Proving the ground-state spin of a complete bipartite graph of 3 and 5 sites as a hopping varies

The eight sites have one orbital each, and the 15 bonds are 3–4, 1–4, 1–5, 1–6, 1–7, 1–8, 2–4, 2–5, 2–6, 2–7, 2–8, 3–5, 3–6, 3–7 and 3–8. The Hamiltonian is H = −t Σ hᵢⱼ + U Σ nᵢ↑nᵢ↓ + V Σ (nᵢ − 1)(nⱼ − 1), where hᵢⱼ = Σσ (c†ᵢσ cⱼσ + h.c.) hops along a bond. Here t = 1, U = 12 and V = 2 on the bonds, so energies are in units of t.

Let H(λ) be this Hamiltonian with the hopping on 1–4 multiplied by λ. E(S) is the finite model's lowest energy with seven electrons and total spin S. Which spin is lowest at each point of 0.2 ≤ λ ≤ 2?

Lower bounds are rounded down, intervals where the spin is proved are rounded inwards, and those that contain a crossing outwards. Percentages come from the printed intervals.

Values on a grid prove nothing in between, but each E is a minimum of functions linear in λ, and so is concave. It therefore lies above the chord through any two lower bounds, between their points, and below the straight line ⟨H(λ)⟩ of any one trial state, whose slope is that state's hopping energy on the scaled bonds per unit λ. The lower bounds below come from verified Cholesky factorizations (the numbers of multiplets are 2352 for S = 1/2, 1344 for S = 3/2 and 216 for S = 5/2; 25 s in all), and the lines from the lowest state at each point, rounded upwards.

λ | E(1/2) ≥ | line above E(1/2) | E(3/2) ≥ | line above E(3/2) | E(5/2) ≥ | line above E(5/2) | other spins ≥
0.2 | −4.3393 | −4.3859 + 0.2332λ | −4.3013 | −4.353 + 0.259λ | −4.2711 | −4.2739 + 0.0145λ | −3.6967
0.48 | −4.3005 | −4.3225 + 0.046λ | −4.2990 | −4.2484 − 0.105λ | −4.2759 | −4.2517 − 0.0503λ | −3.7519
0.5 | −4.2997 | −4.3161 + 0.0331λ | −4.3012 | −4.2436 − 0.1148λ | −4.2770 | −4.2492 − 0.0553λ | −3.7561
0.65 | −4.3019 | −4.2615 − 0.062λ | −4.3239 | −4.2016 − 0.1879λ | −4.2884 | −4.2244 − 0.0982λ | −3.7887
1 | −4.3623 | −4.0157 − 0.3465λ | −4.4228 | −4.0877 − 0.3349λ | −4.3598 | −3.9437 − 0.416λ | −3.8730
1.3 | −4.5159 | −3.7406 − 0.5962λ | −4.5728 | −3.7701 − 0.6173λ | −4.5629 | −3.467 − 0.8429λ | −3.9553
1.35 | −4.5464 | −3.7024 − 0.625λ | −4.6046 | −3.7174 − 0.6571λ | −4.6059 | −3.4261 − 0.8738λ | −3.9700
1.5 | −4.6467 | −3.5791 − 0.7116λ | −4.7119 | −3.5538 − 0.772λ | −4.7428 | −3.3188 − 0.9492λ | −4.0158
2 | −5.0717 | −3.1088 − 0.9813λ | −5.2146 | −2.9827 − 1.1159λ | −5.2658 | −3.0016 − 1.132λ | −4.1886

The lines above E(5/2) from λ = 1.5 and 2 meet at λ ≈ 1.73523, at a height of −4.9659. The nearest rival chord, under E(3/2), is at −4.9484 there and clears both ends too, so S = 5/2 on that whole interval. Between λ = 0.48 and 0.5, the chord under E(3/2) minus the line −4.3225 + 0.046λ above E(1/2) goes from 0.00142 to −0.0017, which gives S = 1/2 from 0.48 up to 0.4891. Between λ = 0.5 and 0.48, the chord under E(1/2) minus the line −4.2436 − 0.1148λ above E(3/2) goes from 0.0013 to −0.001796, which gives S = 3/2 from 0.5 down to 0.4917. Between λ = 1.35 and 1.3, the chord under E(3/2) minus the line −3.4261 − 0.8738λ above E(5/2) goes from 0.00113 to −0.01076, which gives S = 5/2 from 1.35 down to 1.3453. The points were chosen one at a time, each near the middle of a long stretch that was still open. Using every interval's chords and the lines from its two ends, they decide this much:

point added | proved | share of the range left open
0.2 and 2 | S = 1/2 on (0.2, 0.25); S = 5/2 on (1.92, 2) | 93%
1 | S = 1/2 on (0.2, 0.29); S = 3/2 on (0.81, 1.1); S = 5/2 on (1.86, 2) | 71%
1.5 | S = 1/2 on (0.2, 0.29); S = 3/2 on (0.81, 1.14); S = 5/2 on (1.42, 2) | 44%
0.5 | S = 1/2 on (0.2, 0.44); S = 3/2 on (0.5, 0.62) and (0.72, 1.14); S = 5/2 on (1.42, 2) | 24%
1.3 | S = 1/2 on (0.2, 0.449); S = 3/2 on (0.495, 0.625) and (0.713, 1.334); S = 5/2 on (1.369, 2) | 9.4%
0.65 | S = 1/2 on (0.2, 0.449); S = 3/2 on (0.495, 1.334); S = 5/2 on (1.369, 2) | 4.5%
0.48 | S = 1/2 on (0.2, 0.489); S = 3/2 on (0.492, 1.334); S = 5/2 on (1.369, 2) | 2.1%
1.35 | S = 1/2 on (0.2, 0.4891); S = 3/2 on (0.4917, 1.343); S = 5/2 on (1.3453, 2) | 0.27%

The doublet and the quartet cross somewhere in 0.4891 ≤ λ ≤ 0.4917. At λ = 0.5 their lines' slopes are 0.0331 and −0.1148, so raising λ favours the quartet. The quartet and the sextet cross somewhere in 1.3430 ≤ λ ≤ 1.3453. At λ = 1.35 their lines' slopes are −0.6571 and −0.8738, so raising λ favours the sextet.